Barta's bound for the Heisenberg model on a tube of 4 stacked squares

For 16 spins 1/2, H = Σ Sᵢ·Sⱼ over 28 bonds: 1–2, 1–4, 1–5, 2–3, 2–6, 3–4, 3–7, 4–8, 5–6, 5–8, 5–9, 6–7, 6–10, 7–8, 7–11, 8–12, 9–10, 9–12, 9–13, 10–11, 10–14, 11–12, 11–15, 12–16, 13–14, 13–16, 14–15, 15–16. Bound the lowest energy E with total Sᶻ = 0, and the step from E to the lowest energy with Sᶻ = 1.

Bounds are rounded outwards (lower ones down, upper ones up) unless marked “about”. Errors and the step's range come from the printed bounds.

Rotating the sublattice {1,3,6,8,9,11,14,16} by π about z (Marshall) makes every exchange element −1/2, so E ≥ min Hψ/ψ for any ψ > 0 on the 12,870 configurations with 8 spins down. By Lieb–Mattis the ground state has spin (8 − 8)/2 = 0, so E is its energy. If a counts antiparallel bonds, ψ = 1 has Hψ/ψ = 7 − a. As a is at most 28 and averages 28×2×8×8/(16×15) = 224/15, −21 ≤ E ≤ −7.933.

Take ψ = tᵃ with t = 1.26. Exchanging an antiparallel bond's spins adds −½t^(the change in a) to the diagonal energy. The worst configuration at each a:
a | configurations | down spins of the worst | Hψ/ψ
28 | 2 | {2,4,5,7,10,12,13,15} | −7 − ½(8t⁻⁴ + 8t⁻⁵ + 12t⁻⁶) ≥ −11.346
24 | 22 | {1,3,6,8,10,12,13,15} | −5 − ½(8t⁻² + 8t⁻³ + 8t⁻⁴) ≥ −11.107
23 | 16 | {2,4,5,7,10,11,12,13} | −4.5 − ½(t⁵ + 2t⁻¹ + 2t⁻² + t⁻³ + 10t⁻⁴ + 4t⁻⁵ + 3t⁻⁶) ≥ −10.750
22 | 72 | {2,4,5,7,11,12,13,14} | −4 − ½(t² + 2t + 2 + 2t⁻¹ + 2t⁻² + 2t⁻³ + 8t⁻⁴ + 2t⁻⁵ + t⁻⁶) ≥ −11.005
21 | 96 | {1,3,6,8,10,11,12,13} | −3.5 − ½(t³ + 2t + 2 + 5t⁻² + 4t⁻³ + 6t⁻⁴ + t⁻⁵) ≥ −10.683
20 | 250 | {2,4,5,7,9,11,13,15} | −3 − ½(4t² + 4 + 4t⁻² + 4t⁻³ + 4t⁻⁴) ≥ −11.229
19 | 448 | {2,4,5,6,10,11,12,13} | −2.5 − ½(t⁴ + t³ + t² + t + 1 + t⁻¹ + 7t⁻² + 2t⁻³ + 3t⁻⁴ + t⁻⁵) ≥ −10.539
18 | 920 | {1,3,5,7,11,12,13,14} | −2 − ½(2t² + 2t + 8 + 2t⁻¹ + 4t⁻²) ≥ −10.902
17 | 1472 | {2,4,7,9…13} | −1.5 − ½(t⁶ + t⁵ + 2t + 4 + 4t⁻² + 3t⁻³ + 2t⁻⁴) ≥ −10.756
16 | 1770 | {1,3,5,7,9,11,13,15} | −1 − ½(8t² + 8) ≥ −11.351
15 | 2096 | {1,3,7,9…13} | −0.5 − ½(t⁵ + t⁴ + 4t² + 2t + 4 + t⁻¹ + 2t⁻²) ≥ −10.811
14 | 2152 | {2,3,4,9…13} | −½(t⁶ + 2t³ + 3t² + 4t + 4) ≥ −10.903
13 | 1568 | {2,3,7,9…13} | 0.5 − ½(t⁶ + t⁵ + t⁴ + 3t² + 2t + 4 + t⁻¹) ≥ −10.388
12 | 994 | {3,4,5,6,9,10,13,14} | 1 − ½(2t⁶ + 2t⁴ + 2t² + 4t + 2) ≥ −10.630
11 | 608 | {2,3,6,7,9,10,11,13} | 1.5 − ½(t⁶ + 3t⁴ + 2t³ + 4t² + 1) ≥ −9.958
10 | 248 | {2,3,5,6,9,10,13,14} | 2 − ½(2t⁶ + 4t⁴ + 2t² + 2t) ≥ −9.891
9 | 96 | {1,2,3,5,6,7,9,10} | 2.5 − ½(2t⁴ + 2t³ + 5t²) ≥ −5.990
8 | 38 | {1,2,5,6,9,10,13,14} | 3 − ½(4t⁶ + 4t⁴) ≥ −10.044
4 | 2 | {1…8} | 5 − ½(4t⁶) ≥ −3.004
So E ≥ −11.351. Raising t worsens the row a = 16, and lowering it a = 28. Numerically, those values of a hold 5.7% and 13% of the true state's weight.

For comparison, H is the sum of the stars of 3 and 4 bonds around {1,3,6,8,9,11,14,16}, with the minima −(3 + 2)/4 and −(4 + 2)/4, so E ≥ −4×1.25 − 4×1.5 = −11.

The eigenvector certifies −10.26429 ≤ E ≤ −10.26428. Barta's and Rayleigh's bounds, each optimized, with parameters counted after symmetry and errors relative to that upper end:
  tᵃ (1 parameter): −11.349 (11%) and −9.939 (3.2%)
  a factor per bond (4 parameters): −11.118 (8.3%) and −9.991 (2.7%)
  + pairs at distance 2 (9 parameters, 0.1 s): −11.082 (8.0%) and −10.100 (1.6%)
  + all pairs (14 parameters, 0.2 s): −10.844 (5.6%) and −10.179 (0.83%)
Rayleigh's best t is about 1.350, and at its unrounded value Barta's bound is about −15.8.

With 7 spins down, such functions give [−10.213, −9.651]. So by them alone the singlet–triplet gap lies between −10.213 + 10.179 = −0.034 and −9.651 + 10.844 = 1.193, which doesn't even show its sign. That sector's eigenvector certifies [−9.68852, −9.68851], and the two eigenvectors narrow the difference to [0.57576, 0.57578].